Charge transfer with three strictly correlated electrons on 7 sites of a simple cubic lattice

A finite lattice model has three electrons, at most one per site. The sites are A (0,0,0), B (0,1,0), C (5,0,0), D (4,1,0), E (5,1,0), F (5,2,0), G (5,0,1). The softened Coulomb pair energy 300/√(r² + 9) is rounded to w = 95, 90, 87, 83, 80, 60, 59, 51, 51, 50, 49 at squared distances r² = 1, 2, 3, 4, 5, 16, 17, 25, 26, 27, 29. For 0 ≤ x ≤ 1 the mean occupations are ρ = A 1 − x, B 0.3, C x, D 0.35, E 0.4, F 0.75, G 0.2. A plan is a mixture of configurations (lists of occupied sites) with these means, and V(x) is the least mean repulsion of any plan.

The pair energies are
   B  C  D  E  F  G
A 95 51 59 51 49 51
B    51 60 51 51 50
C       90 95 83 95
D          95 90 87
E             95 90
F                80

Lower bounds. For a potential u on the sites, let c be the least of repulsion minus summed u over the 35 configurations. Averaging over a plan gives V(x) ≥ c + Σ u_i ρ_i(x), a line of slope u_C − u_A. Each u below is optimal at the stated x, and a configuration that attains c is in brackets.
1. At x = 0, u = (14, 15, 3, 18, 15, 13, 0) has c = 197 − 44 = 153 (ABE) and Σuρ = 40.55 − 11x, so V ≥ 193.55 − 11x.
2. At x = 1, u = (0, 2, 83, 80, 90, 78, 75) has c = 183 − 161 = 22 (ACF) and Σuρ = 138.1 + 83x, so V ≥ 160.1 + 83x.
3. Lines 1 and 2 cross at x ≈ 0.36, where u = (0, 1, 62, 77, 74, 67, 59) has c = 183 − 129 = 54 (ACF) and Σuρ = 118.9 + 62x, so V ≥ 172.9 + 62x.
4. Lines 1 and 3 cross at x ≈ 0.28, where u = (9, 10, 3, 18, 15, 8, 0) has c = 197 − 34 = 163 (ABE) and Σuρ = 30.3 − 6x, so V ≥ 193.3 − 6x.
5. Lines 2 and 3 cross at x ≈ 0.61, where u = (0, 2, 71, 80, 83, 71, 65) has c = 183 − 142 = 41 (ACF) and Σuρ = 128.05 + 71x, so V ≥ 169.05 + 71x.
6. Lines 3 and 5 cross at x ≈ 0.43, where u = (0, 2, 67, 78, 79, 69, 63) has c = 183 − 136 = 47 (ACF) and Σuρ = 123.85 + 67x, so V ≥ 170.85 + 67x.
7. Lines 2 and 5 cross at x ≈ 0.75, where u = (0, 2, 76, 80, 88, 76, 70) has c = 183 − 152 = 31 (ACF) and Σuρ = 134.8 + 76x, so V ≥ 165.8 + 76x.
8. Lines 3 and 6 cross at x = 0.41, where u = (0, 1, 65, 77, 77, 67, 62) has c = 183 − 132 = 51 (ACF) and Σuρ = 120.7 + 65x, so V ≥ 171.7 + 65x.
9. Lines 2 and 7 cross at x ≈ 0.81, where u = (0, 2, 81, 80, 88, 76, 75) has c = 183 − 157 = 26 (ACF) and Σuρ = 135.8 + 81x, so V ≥ 161.8 + 81x.

Upper bounds. At both ends, and wherever the highest line changes, a plan attains it:
x = 0: 0.35 ADF + 0.25 ABE + 0.2 AFG + 0.15 AEF + 0.05 ABF costs 0.35·198 + 0.25·197 + 0.2·180 + 0.15·195 + 0.05·195 = 193.55.
Lines 1 and 4, x = 0.25/5 = 0.05: 0.35 ADF + 0.25 ABE + 0.15 AEF + 0.15 AFG + 0.05 ACF + 0.05 BFG costs 0.35·198 + 0.25·197 + 0.15·195 + 0.15·180 + 0.05·183 + 0.05·181 = 193.
Lines 4 and 3, x = 20.4/68 = 0.3: 0.3 ACF + 0.2 BFG + 0.15 ADE + 0.15 AEF + 0.1 ADF + 0.1 BDE costs 0.3·183 + 0.2·181 + 0.15·205 + 0.15·195 + 0.1·198 + 0.1·206 = 191.5.
Lines 3 and 8, x = 1.2/3 = 0.4: 0.4 ACF + 0.2 BDE + 0.15 AEF + 0.1 BFG + 0.1 DFG + 0.05 ADE costs 0.4·183 + 0.2·206 + 0.15·195 + 0.1·181 + 0.1·257 + 0.05·205 = 197.7.
Lines 8 and 6, x = 0.85/2 = 0.425: 0.425 ACF + 0.225 BDE + 0.15 AEF + 0.125 DFG + 0.05 BFG + 0.025 BEG costs 0.425·183 + 0.225·206 + 0.15·195 + 0.125·257 + 0.05·181 + 0.025·191 = 199.325.
Lines 6 and 5, x = 1.8/4 = 0.45: 0.4 ACF + 0.2 BDE + 0.15 AEF + 0.15 DFG + 0.05 BCF + 0.05 BEG costs 0.4·183 + 0.2·206 + 0.15·195 + 0.15·257 + 0.05·185 + 0.05·191 = 201.
Lines 5 and 7, x = 3.25/5 = 0.65: 0.25 BCE + 0.2 ACF + 0.2 DFG + 0.15 AEF + 0.15 CDF + 0.05 BCF costs 0.25·197 + 0.2·183 + 0.2·257 + 0.15·195 + 0.15·263 + 0.05·185 = 215.2.
Lines 7 and 9, x = 4/5 = 0.8: 0.3 CDF + 0.25 BCE + 0.2 ACF + 0.15 EFG + 0.05 BCF + 0.05 DFG costs 0.3·263 + 0.25·197 + 0.2·183 + 0.15·265 + 0.05·185 + 0.05·257 = 226.6.
Lines 9 and 2, x = 1.7/2 = 0.85: 0.35 CDF + 0.25 BCE + 0.15 ACF + 0.15 EFG + 0.05 BCF + 0.05 CFG costs 0.35·263 + 0.25·197 + 0.15·183 + 0.15·265 + 0.05·185 + 0.05·258 = 230.65.
x = 1: 0.35 CDF + 0.25 BCE + 0.2 CFG + 0.15 CEF + 0.05 BCF costs 0.35·263 + 0.25·197 + 0.2·258 + 0.15·273 + 0.05·185 = 243.1.
Mixing neighbouring plans attains it in between, so V is exact throughout. Its greatest sag below its end-to-end chord is 16.92, and relative to that the largest gap was 31% with 2 lines, 9.7% with 3 or 4, 2.8% with 5 or 6 and 0.42% with 7 or 8.

At a kink two potentials are optimal, so their difference stops a combination of counts n from fluctuating:
x | slope | in every optimal plan
0.05 | −11 → −6 | n(ABF) = 2
0.3 | −6 → 62 | n(AB) = 1
0.4 | 62 → 65 | n(CEG) = 1
0.425 | 65 → 67 | n(CEF) − n(A) = 1
0.45 | 67 → 71 | n(CE) − n(AB) = 0
0.65 | 71 → 76 | n(ABD) = 1
0.8 | 76 → 81 | n(CG) = 1
0.85 | 81 → 83 | n(CEF) = 2
For any bias b between −6 and 62, V(x) − bx is least at x = 0.3.